Masses 1, 10 and 10 with charges 3, 1 and 1 in a 2D trap, at coupling 0.2

In the 2D continuum (ħ = 1), with no exchange symmetry imposed,
H = p₁²/2 + p₂²/20 + p₃²/20 + 3r₁²/2 + r₂²/2 + r₃²/2 + 0.6/r₁₂ + 0.6/r₁₃ + 0.2/r₂₃.
Bound the lowest energy E.

Final and intermediate bounds are rounded outwards (lower ones down, upper ones up), with their coefficients rounded in the safe direction. The gap comes from the printed bounds.

1. No repulsion. Dropping the positive repulsion leaves independent oscillators, so E ≥ (√3 + √10/10 + √10/10) ≥ 2.364.

2. Tangents. By convexity in r², g/r ≥ 3g/(2d) − gr²/(2d³):
d = 1.2: 0.6/r₁₂ ≥ 0.75 − 0.348r₁₂²/2
d = 1.2: 0.6/r₁₃ ≥ 0.75 − 0.348r₁₃²/2
d = 1: 0.2/r₂₃ ≥ 0.3 − 0.2r₂₃²/2
The potential is then at least 1.8 + Σ Kᵢⱼrᵢ·rⱼ/2, with K = [2.304, 0.348, 0.348; 0.348, 0.452, 0.2; 0.348, 0.2, 0.452].

3. A sum of squares. For symmetric B and the mass matrix M, Σ ‖(∇ⱼ + (Br)ⱼ)ψ‖²/(2mⱼ) ≥ 0 says that the kinetic energy plus r·BM⁻¹Br/2 is at least Σ Bᵢᵢ/mᵢ. B = [1.51, 0.2, 0.2; 0.2, 1.98, 0.4; 0.2, 0.4, 1.98] leaves
K − BM⁻¹B = [0.0159, −0.0016, −0.0016; −0.0016, 0.00396, 0.0016; −0.0016, 0.0016, 0.00396],
which is diagonally dominant, hence nonnegative. Dropping it, E ≥ 1.8 + (1.51 + 1.98/10 + 1.98/10) = 3.706.

4. A Gaussian trial state. In exp(−r·Cr/20), ⟨pᵢ²⟩ = Cᵢᵢ/10, and each Cartesian component has the covariance 5C⁻¹. A component of rᵢⱼ has the variance σ² = 5(C⁻¹ᵢᵢ + C⁻¹ⱼⱼ − 2C⁻¹ᵢⱼ), and ⟨1/rᵢⱼ⟩ = √(π/2)/σ. Take C = [14, 3, 3; 3, 15, 3; 3, 3, 15], whose leading minors are 14, 201, 2808, with C⁻¹ = [216, −36, −36; −36, 201, −33; −36, −33, 201]/2808.
Kinetic energy: 0.05(14 + 15/10 + 15/10) = 0.85
Trap: 5(3·216 + 201 + 201)/2808 ≤ 1.8697
Repulsion: √(280.8π)·(0.6/√489 + 0.6/√489 + 0.2/√468) ≤ 1.8864
So E ≤ 0.85 + 1.8697 + 1.8864 ≤ 4.607.

Result: 3.706 ≤ E ≤ 4.607. The gap is 40.2% of the trial energy's rise above step 1, 2.243.